A one-particle bond with moving nuclei: masses 200, 100 and 1 and charges 1/2, 1/2 and −1

In the 3D continuum (ħ = 1), three particles with masses 200, 100 and 1 and charges 1/2, 1/2 and −1 have
H = p₁²/400 + p₂²/200 + p₃²/2 + 1/(4r₁₂) − 1/(2r₁₃) − 1/(2r₂₃).
E is the bottom of the spectrum at zero total momentum.

Final and intermediate bounds are rounded outwards (lower ones down, upper ones up) unless uncertified, with their coefficients and those of P rounded in the safe direction. Gaps come from the printed bounds.

1. Trial states. Any state's mean energy bounds E from above. With R = r₁₂, take ψ² = Rⁿ exp(−r₁₃ − r₂₃ − (b − 1)R). Integrating out particle 3 leaves R the weight (3 + 3R + R²)Rⁿ⁺²e^(−bR), and a factor 1/r₁₃ replaces the bracket by 3 + 3R. Below, the integrals are in units of n!/bⁿ⁺¹. By parts, ψ = e^(−F) has ⟨pᵢ²⟩ = ⟨∇ᵢ²F⟩/2. With ⟨1/r₂₃⟩ = ⟨1/r₁₃⟩, that gives ⟨p₃²⟩ = ⟨1/r₁₃⟩ and ⟨p₁²⟩ = ⟨p₂²⟩ = ⟨2/r₁₃ + 2(b − 1)/R − n/R²⟩/4. The kinetic energy is T = 0.50375⟨1/r₁₃⟩ + (2(b − 1)⟨1/R⟩ − n⟨1/R²⟩)/(1600/3), and the net attraction is V = ⟨1/r₁₃⟩ − (1/4)⟨1/R⟩. The best dilation gives −V²/(4T). A scan up to n = 24 suggests the last of these:
n = 0, b = 1.7: the norm is 6/1.7² + 18/1.7³ + 24/1.7⁴ ≈ 8.61340, and ⟨1/r₁₃⟩ ≈ (6/1.7² + 18/1.7³)/8.61340 ≈ 0.66639 and ⟨1/R⟩ ≈ (3/1.7 + 6/1.7² + 6/1.7³)/8.61340 ≈ 0.58770.
So T ≤ 0.33724, V ≥ 0.51946 and E ≤ −0.51946²/(4·0.33724) ≤ −0.20003.
n = 4, b = 4.2: the norm is 90/4.2² + 630/4.2³ + 1680/4.2⁴ ≈ 19.0044, and ⟨1/r₁₃⟩ ≈ (90/4.2² + 630/4.2³)/19.0044 ≈ 0.71591, ⟨1/R⟩ ≈ (15/4.2 + 90/4.2² + 210/4.2³)/19.0044 ≈ 0.60554 and ⟨1/R²⟩ ≈ (3 + 15/4.2 + 30/4.2²)/19.0044 ≈ 0.43527.
So T ≤ 0.36465, V ≥ 0.56452 and E ≤ −0.56452²/(4·0.36465) ≤ −0.21848.
n = 13, b = 9.3: the norm is 630/9.3² + 10080/9.3³ + 57120/9.3⁴ ≈ 27.4517, and ⟨1/r₁₃⟩ ≈ (630/9.3² + 10080/9.3³)/27.4517 ≈ 0.72184, ⟨1/R⟩ ≈ (42/9.3 + 630/9.3² + 3360/9.3³)/27.4517 ≈ 0.58202 and ⟨1/R²⟩ ≈ (3 + 42/9.3 + 210/9.3²)/27.4517 ≈ 0.36224.
So T ≤ 0.37292, V ≥ 0.57633 and E ≤ −0.57633²/(4·0.37292) ≤ −0.22267.

2. Fixed nuclei, from below. Dropping p₁² and p₂² can only lower E (Brattsev and Epstein). With r₁ and r₂ for r₁₃ and r₂₃, in units of length 2, E is at least 1/4 times the least value of ε + 0.5/R, where ε is the lowest level of h = −∇²/2 − 1/r₁ − 1/r₂ with centres R apart. Put ξ = (r₁ + r₂)/R, η = (r₂ − r₁)/R, x = η² and ψ = (ξ + c)^σ·e^(−pξ)P(x), with σ = 2R/(2p) − 1. Then hψ/ψ + 2p²/R² = (GP/P − f)/(2r₁r₂), where y = 1/(ξ + c),
f = σ[2pc + σ + 1 − 2(p(c² − 1) + cσ)y + (σ − 1)(c² − 1)y²] and GP = (1 − x)(p²P − 2P′ − 4xP″) + 4xP′.
By Barta's inequality, P > 0 and GP ≥ P·max f prove that h is at least −2p²/R². P comes from the power series, and a polynomial is nonnegative on [0, 1] if its coefficients' running sums are.
R = 0.81, p = 0.715: σ = 1.62/1.43 − 1 ≈ 0.13287, and c = 0.93 gives f ≤ 0.3273 − 0.0071y + 0.0156y² ≤ 0.3279 for 0 < y ≤ 1/1.93. P = 1 + 0.09x has GP − 0.3279P = 0.003325 + 0.04527425x − 0.04601025x² ≥ 0. So R²ε ≥ −1.02245.
R = 1.4, p = 1.14: σ = 2.8/2.28 − 1 ≈ 0.22807, and c = 0.9 gives f ≤ 0.749 + 0.006y + 0.034y² ≤ 0.762 for 0 < y ≤ 1/1.9. P = 1 + 0.26x has GP − 0.762P = 0.0176 + 0.400176x − 0.337896x² ≥ 0. So R²ε ≥ −2.5992.
R = 2.6, p = 1.83: σ = 5.2/3.66 − 1 ≈ 0.42077, and c = 0.9 gives f ≤ 1.984 − 0.026y + 0.047y² ≤ 1.984 for 0 < y ≤ 1/1.9. P = 1 + 0.68x + 0.13x² has GP − 1.984P = 0.0049 + 0.099232x + 0.500185x² − 0.435357x³ ≥ 0. So R²ε ≥ −6.6978.

3. Between those distances. R²ε is concave, since in units of R the operator R²h is linear in R. So it lies above its chords, and for U = ε + 0.5/R:
R ≤ 0.50: the united atom gives R²ε ≥ −2R², and U ≥ −1.
0.50 to 0.81: R²ε ≥ 0.343 − 1.686R, so U ≥ 0.343/R² − 1.186/R ≥ −1.026, with the minimum at R ≈ 0.578.
0.81 to 1.4: R²ε ≥ 1.142 − 2.673R, so U ≥ 1.142/R² − 2.173/R ≥ −1.034, with the minimum at R ≈ 1.05.
1.4 to 2.6: R²ε ≥ 2.183 − 3.416R, so U ≥ 2.183/R² − 2.916/R ≥ −0.974, with the minimum at R ≈ 1.50.
R ≥ 2.6: ε rises with R (Lieb and Simon), so U ≥ −6.6978/2.6² ≥ −0.991.
So E ≥ −(1/4)·1.034 = −0.2585.

Result: −0.2585 ≤ E ≤ −0.22267. The gap is 16.1% of the trial state's total binding, 0.22267. The continuum starts with the atom of particles 1 and 3, at −(200/201)·(1/2)²/2 = −25/201. So the system is bound by at least 0.09829, against 0.07565 from n = 0. The exact fixed-nucleus curve, which guided each R and p, would give −0.238 as the lower bound (uncertified).

Second case. Three particles with masses 200, 100 and 1 and charges 2/3, 2/3 and −1 have
H = p₁²/400 + p₂²/200 + p₃²/2 + 4/(9r₁₂) − 2/(3r₁₃) − 2/(3r₂₃).

1. Trial states. The kinetic energy is T = 0.50375⟨1/r₁₃⟩ + (2(b − 1)⟨1/R⟩ − n⟨1/R²⟩)/(1600/3), and the net attraction is V = (4/3)⟨1/r₁₃⟩ − (4/9)⟨1/R⟩. The best dilation gives −V²/(4T). A scan up to n = 24 suggests the last of these:
n = 0, b = 1.46: the norm is 6/1.46² + 18/1.46³ + 24/1.46⁴ ≈ 13.88061, and ⟨1/r₁₃⟩ ≈ (6/1.46² + 18/1.46³)/13.88061 ≈ 0.619468 and ⟨1/R⟩ ≈ (3/1.46 + 6/1.46² + 6/1.46³)/13.88061 ≈ 0.489713.
So T ≤ 0.31291, V ≥ 0.60830 and E ≤ −0.60830²/(4·0.31291) ≤ −0.2956.
n = 5, b = 4: the norm is 126/4² + 1008/4³ + 3024/4⁴ = 567/16, and ⟨1/r₁₃⟩ ≈ (126/4² + 1008/4³)/(567/16) ≈ 2/3, ⟨1/R⟩ ≈ (18/4 + 126/4² + 336/4³)/(567/16) ≈ 94/189 and ⟨1/R²⟩ ≈ (3 + 18/4 + 42/4²)/(567/16) ≈ 2/7.
So T ≤ 0.33875, V ≥ 0.66784 and E ≤ −0.66784²/(4·0.33875) ≤ −0.3291.
n = 16, b = 9.4: the norm is 918/9.4² + 17442/9.4³ + 116280/9.4⁴ ≈ 46.28239, and ⟨1/r₁₃⟩ ≈ (918/9.4² + 17442/9.4³)/46.28239 ≈ 0.678206, ⟨1/R⟩ ≈ (51/9.4 + 918/9.4² + 5814/9.4³)/46.28239 ≈ 0.492947 and ⟨1/R²⟩ ≈ (3 + 51/9.4 + 306/9.4²)/46.28239 ≈ 0.256872.
So T ≤ 0.34947, V ≥ 0.68518 and E ≤ −0.68518²/(4·0.34947) ≤ −0.3358.

2. Fixed nuclei, from below. With r₁ and r₂ for r₁₃ and r₂₃, in units of length 3/2, and since 2/3 > 0.666, E is at least 4/9 times the least value of ε + 0.666/R, where ε is the lowest level of h = −∇²/2 − 1/r₁ − 1/r₂ with centres R apart.
R = 0.88, p = 0.768: σ = 1.76/1.536 − 1 ≈ 0.14583, and c = 0.93 gives f ≤ 0.3755 − 0.0092y + 0.0169y² ≤ 0.3755 for 0 < y ≤ 1/1.93. P = 1 + 0.107x has GP − 0.3755P = 0.000324 + 0.075108668x − 0.063111168x² ≥ 0. So R²ε ≥ −1.179648.
R = 1.8, p = 1.37: σ = 3.6/2.74 − 1 ≈ 0.31387, and c = 0.9 gives f ≤ 1.187 − 0.013y + 0.041y² ≤ 1.192 for 0 < y ≤ 1/1.9. P = 1 + 0.3424x + 0.0343x² has GP − 1.192P = 0.0001 + 0.00040976x + 0.06684151x² − 0.06437767x³ ≥ 0. So R²ε ≥ −3.7538.
R = 4.1, p = 2.58: σ = 8.2/5.16 − 1 ≈ 0.58915, and c = 0.896 gives f ≤ 3.661 − 0.022y + 0.048y² ≤ 3.663 for 0 < y ≤ 1/1.896. P = 1 + 1.49x + 0.56x² + 0.09x³ has GP − 3.663P = 0.0134 + 0.023766x + 0.258268x² + 0.321822x³ − 0.599076x⁴ ≥ 0. So R²ε ≥ −13.3128.

3. Between those distances. R²ε is concave, since in units of R the operator R²h is linear in R. So it lies above its chords, and for U = ε + 0.666/R:
R ≤ 0.58: the united atom gives R²ε ≥ −2R², and U ≥ −0.852.
0.58 to 0.88: R²ε ≥ 0.307 − 1.690R, so U ≥ 0.307/R² − 1.024/R ≥ −0.854, with the minimum at R ≈ 0.600.
0.88 to 1.8: R²ε ≥ 1.282 − 2.798R, so U ≥ 1.282/R² − 2.132/R ≥ −0.887, with the minimum at R ≈ 1.20.
1.8 to 4.1: R²ε ≥ 3.728 − 4.157R, so U ≥ 3.728/R² − 3.491/R ≥ −0.818, with the minimum at R ≈ 2.14.
R ≥ 4.1: ε rises with R (Lieb and Simon), so U ≥ −13.3128/4.1² ≥ −0.792.
So E ≥ −(4/9)·0.887 = −887/2250 ≥ −0.3943.

Result: −0.3943 ≤ E ≤ −0.3358. The gap is 17.4% of the trial state's total binding, 0.3358. The continuum starts with the atom of particles 1 and 3, at −(200/201)·(2/3)²/2 = −400/1809. So the system is bound by at least 0.1146, against 0.0744 from n = 0. The exact fixed-nucleus curve would give −0.360 as the lower bound (uncertified).